Quantum bond vibrations in a C₂₄H₁₈ skeleton with three six-membered rings and one eight-membered ring

In a Su–Schrieffer–Heeger model without Coulomb terms, 24 π electrons in all, each of spin ½, move on 24 carbon atoms, bonded along 1–2–3–4–5–6–1, 3–12–11–10–9–8–7–4, 8–19–20–21–22–23–24–19, 9–13–14–15–16–17–18–13. The one-electron matrix h has −t on each of the 27 bonds, and each t is the coordinate of its own untruncated oscillator, with the potential (t − 1)²/κ and the quantum ω. In units of an unstrained bond's hopping, κ = 0.5 and ω = 0.1. Enclose the ground energy E, counted from the free oscillators' zero-point energy.

Bounds are rounded outwards (lower ones down, upper ones up), and both terms of a bond's energy are rounded so as to lower it. The tables' gaps come from the printed numbers.

At t = 1, det(x + h) = (x − 1)³(x + 1)³(x¹⁸ − 24x¹⁶ + 240x¹⁴ − 1299x¹² + 4135x¹⁰ − 7863x⁸ + 8629x⁶ − 4922x⁴ + 1101x² − 16). The occupied Hückel levels are −2.421, −2.182, −2.082, −1.742, −1.566, −1.327, −1.128, −1.000, −1.000, −1.000, −0.714, −0.125, which before rounding give −32.572. A Lewis structure that doubles 1–2, 3–12, 4–7, 5–6, 8–9, 10–11, 13–18, 14–15, 16–17, 19–24, 20–21, 22–23, at t = 1.5, gives E ≤ −12·2.5 = −30.

At any geometry the electrons' energy is at least −tr|X|, with X = h − μ, and tr|X| ≤ tr(A + XA⁻¹X)/2 for every matrix A > 0. That is quadratic in the t's, so H lies above a set of softened harmonic oscillators. For μ = 0 and a diagonal A, each atom adds −A/2. A bond gains −ct², with c the mean of 1/A on its two atoms, and its ground energy is −c/(1 − κc) + (ω/2)(√(1 − κc) − 1).
A = 2, as in McClelland's bound, gives E ≥ −24·1 − 27(0.6667 + 0.0067) = −42.1818. Better, take A = 1.9 on the 18 atoms with two bonds and 2.3 on the six atoms with three bonds:
13 bonds of type 2–2: c = 10/19, 1 − κc = 14/19, energy −0.7143 − 0.0071
ten bonds of type 2–3: c = 210/437, 1 − κc = 332/437, energy −0.6326 − 0.0065
four bonds of type 3–3: c = 10/23, 1 − κc = 18/23, energy −0.5556 − 0.0058
So E ≥ −(18·1.9 + 6·2.3)/2 − 13·0.7214 − 10·0.6391 − 4·0.5614 = −42.0148.

From above, relaxing the bonds to t = 1 + κp, with p the bond order, moves the levels to −3.09, −2.82, −2.74, −2.30, −2.05, −1.72, −1.45, −1.34, −1.34, −1.30, −0.98, −0.32, at an elastic cost of 5.178. From the unrounded levels, that determinant gives E ≤ −37.711, and mixing in states with one phonon and one electron–hole pair gives E ≤ −37.776 (50 ms). The unrounded levels' HOMO–LUMO gap goes from 0.250 to 0.646. The tables give upper minus lower bound relative to the upper bound's gain over Hückel, here 5.204. The choice A = |X|, with μ at the Fermi level, makes the inequality exact at one geometry. At the relaxed one its diagonal is 1.75, 1.71, 2.00, 2.01, 1.71, 1.75, 1.57, 1.95, 1.92, 1.61, 1.71, 1.61, 2.05, 1.72, 1.79, 1.75, 1.79, 1.72, 2.05, 1.72, 1.78, 1.75, 1.78, 1.72. The first two rows are worked above, and each later bound is a separate certificate with a full matrix A.
A | E ≥ | gap
a number | −42.1818 | 85%
by number of bonds | −42.0148 | 81%
|X| with every t ≈ 1.30 | no bound: the oscillators are unstable | undefined
|X| at the relaxed geometry | −38.025 | 4.8%
optimized (10 ms) | −38.018 | 4.7%

At the relaxed geometry the comparison potential touches the true one and is convex, so for classical nuclei that geometry is the global minimum (to 10⁻⁶ in energy). The optimized A leaves frequencies of 0.52 to 0.88 times ω. Against the determinant it loses 0.307, 2.3% of that in the potential's minimum and 97.7% in zero-point energy, while the phonon admixture gains 0.065. Uncertified:
bonds | Hückel p | relaxed t | mean t in the lower bound
1–2, 5–6 | 0.63 | 1.32 | 1.32
1–6 | 0.68 | 1.34 | 1.33
2–3 | 0.65 | 1.33 | 1.32
3–4 | 0.55 | 1.28 | 1.27
3–12 | 0.39 | 1.17 | 1.19
4–5 | 0.64 | 1.33 | 1.32
4–7 | 0.40 | 1.18 | 1.20
7–8 | 0.77 | 1.41 | 1.38
8–9 | 0.36 | 1.16 | 1.18
8–19 | 0.40 | 1.18 | 1.19
9–10 | 0.74 | 1.40 | 1.37
9–13 | 0.41 | 1.19 | 1.19
10–11 | 0.48 | 1.21 | 1.23
11–12 | 0.80 | 1.43 | 1.40
13–14, 13–18, 19–20, 19–24 | 0.60 | 1.31 | 1.30
14–15, 17–18, 20–21, 23–24 | 0.68 | 1.34 | 1.34
15–16, 16–17, 21–22, 22–23 | 0.66 | 1.33 | 1.33

one change | range of relaxed t | E ≥, relaxed A | E ≥, optimized A | E ≤ | gap
ω = 0.03 | as above | −37.806 | −37.805 | −37.731 | 1.4%
ω = 0.3 | as above | −38.652 | −38.591 | −37.888 | 13%
ω = 0.5 | as above | −39.279 | −39.127 | −37.982 | 21%
ω = 1 | as above | −40.847 | −40.363 | −38.168 | 39%
κ = 0.1 | 1.03 to 1.08 | −33.678 | −33.676 | −33.610 | 6.4%
κ = 0.2 | 1.07 to 1.16 | −34.773 | −34.768 | −34.649 | 5.7%
κ = 0.3 | 1.10 to 1.25 | −35.861 | −35.855 | −35.690 | 5.3%
κ = 1.2 | 1.32 to 2.08 | −45.575 | −45.565 | −45.139 | 3.4%
κ = 1.5 | 1.38 to 2.37 | unstable | −48.807 | −48.321 | 3.1%